Rydberg blockade on a 9-site patch of the maple-leaf lattice, at detuning Δ = −1

9 atoms sit on a triangular grid of spacing 1 (dots are empty):
 .   1   2
   3   4   5
 6   7   .
   8   9   .
A radius of 1.9 blockades 23 pairs: 1–2, 1–3, 1–4, 1–5, 1–7, 2–3, 2–4, 2–5, 3–4, 3–6, 3–7, 3–8, 4–5, 4–6, 4–7, 4–9, 5–7, 6–7, 6–8, 6–9, 7–8, 7–9, 8–9. No such pair may be doubly excited. In units of half the Rabi frequency, H = −Σ σˣᵢ − Δk on the allowed configurations, where k counts excited atoms and Δ = −1. Bound the lowest energy E₀.

Bounds, including those on Hψ/ψ, ⟨k⟩ and the cliques' levels, are rounded outwards (lower ones down, upper ones up). Widths come from the printed bounds.

Keeping the blockade only inside the cliques {1,2,3,4}, {5}, {6,7,8,9} enlarges the space, which can only lower the energy. Each clique is then a superatom whose drive grows as √size, with lowest level −(−1 + √(1 + 4×4))/2 > −1.562 and −(−1 + √(1 + 4×1))/2 > −0.619, so E₀ ≥ −2×1.562 − 0.619 = −3.743.

Off-diagonal elements are ≤ 0, so E₀ ≥ min Hψ/ψ for any ψ > 0 (Barta). The N(k) configurations with k excitations leave at most F(k) atoms free to be excited. Take ψ = 0.44ᵏ. Then Hψ/ψ (last column) is lowest for an excited set that leaves the most free:
k | N | such a set | its free atoms | F | −k/0.44 + k − 0.44F ≥
0 | 1 | {} | {1…9} | 9 | −3.96
1 | 9 | {2} | {6,7,8,9} | 4 | −3.04
2 | 13 | {3,5} | {9} | 1 | −2.99
3 | 1 | {3,5,9} | {} | 0 | −3.82
So this ψ gives E₀ ≥ −3.96. From above, ψ = 0.35ᵏ weights the rows by N×0.1225ᵏ ≈ 1, 1.10, 0.195, 0.00184. The unrounded weights give ⟨k⟩ ≥ 0.6515, so E₀ ≤ −(−1 + 2/0.35)⟨k⟩ ≤ −3.07.

Now let ψ be any function of k. Barta gives E₀ ≥ −3.34 if every ratio r(k) = ψ(k+1)/ψ(k) has F(k)r(k) ≤ 3.34 + k − k/r(k−1). Rounding each down:
  r(0) = 3.34/9 → 0.3711
  r(1) = (3.34 + 1 − 1/0.3711)/4 → 0.4113
  r(2) = (3.34 + 2 − 2/0.4113)/1 → 0.4773
and finally 3.34 + 3 − 3/0.4773 ≈ 0.055 ≥ 0. This is a tridiagonal eigenproblem with squared off-diagonals (k+1)F(k) = 9, 8, 3. Rayleigh's upper bound replaces F(k) by its mean (k+1)N(k+1)/N(k), giving 9, 2²×13/9 ≈ 5.78, 3²×1/13 ≈ 0.692.

Or each excited atom brings its own factor:
atoms | neighbours | factor | true occupation ≈
2, 8 | 2: {1,3,4,5} | 0.36 | 0.10
5, 9 | 5: {1,2,4,7} | 0.46 | 0.11
1, 6 | 1: {2,3,4,5,7} | 0.36 | 0.08
3 | 3: {1,2,4,6,7,8} | 0.46 | 0.07
4, 7 | 4: {1,2,3,5,6,7,9} | 0.36 | 0.04
Of the 24 configurations, none is worse than the first of these three:
  {2,7} excited, none free: 2 − 2/0.36 ≥ −3.556
  {2,8} excited, none free: 2 − 2/0.36 ≥ −3.556
  {2,6} excited, none free: 2 − 2/0.36 ≥ −3.556
So E₀ ≥ −3.556, against −3.96 with one factor.

Barta's and Rayleigh's bounds, each optimized separately, with parameters counted after symmetry and widths relative to the 3.11223 that driving provably gains:
  ψ(k), from the two tridiagonal eigenvalues (3 parameters): [−3.3393, −3.0825], 8.3%
  a factor per excited atom (5 parameters): [−3.5414, −3.1051], 14%
  × a function of k (7 parameters): [−3.2000, −3.1094], 2.9%
  × a factor per free atom (11 parameters): [−3.1174, −3.1122], 0.17%
  × pair factors at distance 2 in the blockade graph (14 parameters): [−3.11224, −3.11223], <0.001%
  eigenvector (all 24 configurations): [−3.11224, −3.11223]

Eigenvectors also give E₀ ≥ −2.9438 at Δ = −1.25 and −3.2953 at −0.75. By concavity in Δ, the ground state's ⟨k⟩ lies between 4(3.11223 − 2.9438) = 0.67372 and 4(3.2953 − 3.11223) = 0.73228.